Deep tunnelling of SiF₃ in trifluoro(vinyl)silane

The SiF₃ group of trifluoro(vinyl)silane (SMILES C=C[Si](F)(F)F) turns about its Si–C bond. In cm⁻¹, on 2π-periodic functions,

H = −1.36 d²/dφ² + V, V = 442(1 − cos 3φ)/2 + 9(1 − cos 6φ)/2.

V was fitted to MP2/def2-TZVP energies along a relaxed scan, and F = 1.36 comes from the reduced moment of inertia; the rounded numbers define H.

The ground state, of energy E₀, has period 2π/3. The lowest level whose state gains a phase exp(2πi/3) over that angle lies higher by δ. Bound δ without subtracting two energies. All claims are about this model, not about experiment.

Bounds on E₀, δ and the integrals M and R are rounded outwards (lower ones down, upper ones up), but the tabulated q± and ψ± to the nearest. Ratios, percentages and bounds on δ come from the printed numbers.

Put θ = 3φ, let ψ be the ground state, and write M = ∫ψ² dθ and R = ∫ψ⁻² dθ over one period. Write the other state as fψ, with f(θ + 2π) = exp(2πi/3)f(θ). Then δ = min 12.24∫ψ²|f′|²/∫ψ²|f|². Over any period f changes by √3|f|, so by Cauchy–Schwarz 3|f|² ≤ R∫ψ²|f′|², and δ ≥ 36.72/(MR). Since 4·9 < 442, V rises all the way from θ = 0 to π, and ψ falls. Now try f = 1 + (exp(2πi/3) − 1)t, with t(θ) = R⁻¹∫₀^θ ψ⁻². It has |f|² = 1 − 3t(1 − t), and ψ²t ≤ θ/R up to π, so ∫ψ²|f|² ≥ M − 3π²/R and δ ≤ 36.72/(MR − 3π²).

A rough E₀ is enough. With c = cos θ, exp(3c) has local energy 119.84 − 184.28c + 101.16c² ≥ 35.9, which is Barta's lower bound. The state cos^12(θ/2) has ⟨c⟩ = 12/13 and energy 12.24·12²/92 + 442/26 + 9·25/(13·14) ≈ 19.16 + 17.00 + 1.24. So 35.9 ≤ E₀ ≤ 37.4.

Start at the barrier top with ψ = 1, ψ′ = 0, and follow ψ″ = qψ, q = (V − E₀)/12.24, into the well. By Sturm's comparison a larger q makes ψ larger. On 6 steps of 30°, use q₊ = (max V − 35.9)/12.24 or q₋ = (min V − 37.4)/12.24, with values of ψ± at each step's end:

θ | V | q₋ | q₊ | ψ₋ | ψ₊
180° to 150° | 442.0 to 414.6 | 30.82 | 33.18 | 9.18 | 10.2
150° to 120° | 414.6 to 338.3 | 24.58 | 30.94 | 130 | 191
120° to 90° | 338.3 to 230.0 | 15.74 | 24.70 | 1170 | 2730
90° to 60° | 230.0 to 117.3 | 6.524 | 15.86 | 5590 | 24700
60° to 30° | 117.3 to 31.9 | −0.4527 | 6.646 | 12800 | 120000
30° to 0° | 31.9 to 0.0 | −3.056 | −0.3302 | held | 278000

The first entries are cosh(5.552π/6) and cosh(5.760π/6). ψ₋ is held constant from the step on which it would turn down, since the true ψ keeps rising. Integrating exactly, M ≤ 2∫ψ₊² ≤ 4.93×10¹⁰ and R ≤ 2∫ψ₋⁻² ≤ 0.361, which already proves δ ≥ 2.06×10⁻⁹ cm⁻¹. The table refines the steps, and its starred rows use 37.296 ≤ E₀ ≤ 37.297, from 13 plane waves and a Schur complement.

steps | M | R | δ | upper/lower | time
6 | [2.77×10⁸, 4.93×10¹⁰] | [0.347, 0.361] | [2.06×10⁻⁹, 3.83×10⁻⁷] | 190 | 2 ms
20 | [2.03×10⁹, 1.01×10¹⁰] | [0.3475, 0.3497] | [1.03×10⁻⁸, 5.21×10⁻⁸] | 5.1 | 5 ms
100 | [3.76×10⁹, 5.58×10⁹] | [0.34777, 0.34867] | [1.88×10⁻⁸, 2.81×10⁻⁸] | 1.49 | 7 ms
500 | [4.24×10⁹, 4.95×10⁹] | [0.34785, 0.34856] | [2.12×10⁻⁸, 2.49×10⁻⁸] | 1.17 | 40 ms
2500 | [4.34×10⁹, 4.83×10⁹] | [0.34787, 0.34854] | [2.18×10⁻⁸, 2.44×10⁻⁸] | 1.12 | 200 ms
2500* | [4.377×10⁹, 4.431×10⁹] | [0.348482, 0.348493] | [2.377×10⁻⁸, 2.408×10⁻⁸] | 1.013 | 200 ms
20000* | [4.4002×10⁹, 4.4072×10⁹] | [0.3484867, 0.3484885] | [2.3908×10⁻⁸, 2.3947×10⁻⁸] | 1.0016 | 1.4 s

At 2500 steps the rough E₀ accounts for 89% of ln(upper/lower). In the end E₀ is known to 0.001 cm⁻¹ and δ to 3.9×10⁻¹¹, or 0.16% of itself; subtraction would need both levels to 13 digits (uncertified, it gives 2.3927×10⁻⁸). Half a tunnelling period of the SiF₃ group in trifluoro(vinyl)silane is about 0.00070 s. Mathieu's deep-well formula 73.44·√(2/π)·s^(3/4)·exp(−4√s), with s = 442/12.24 ≈ 36.1111 and the term 9(1 − cos 6φ)/2 ignored, gives 3.14×10⁻⁸, or 1.31 times the lower bound.

Gaps and ratios use the printed bounds unless stated. Intermediate decimals and uncertified values are each rounded from full precision. The final bounds are the row with 20000 steps, and the worked staircase is the first row.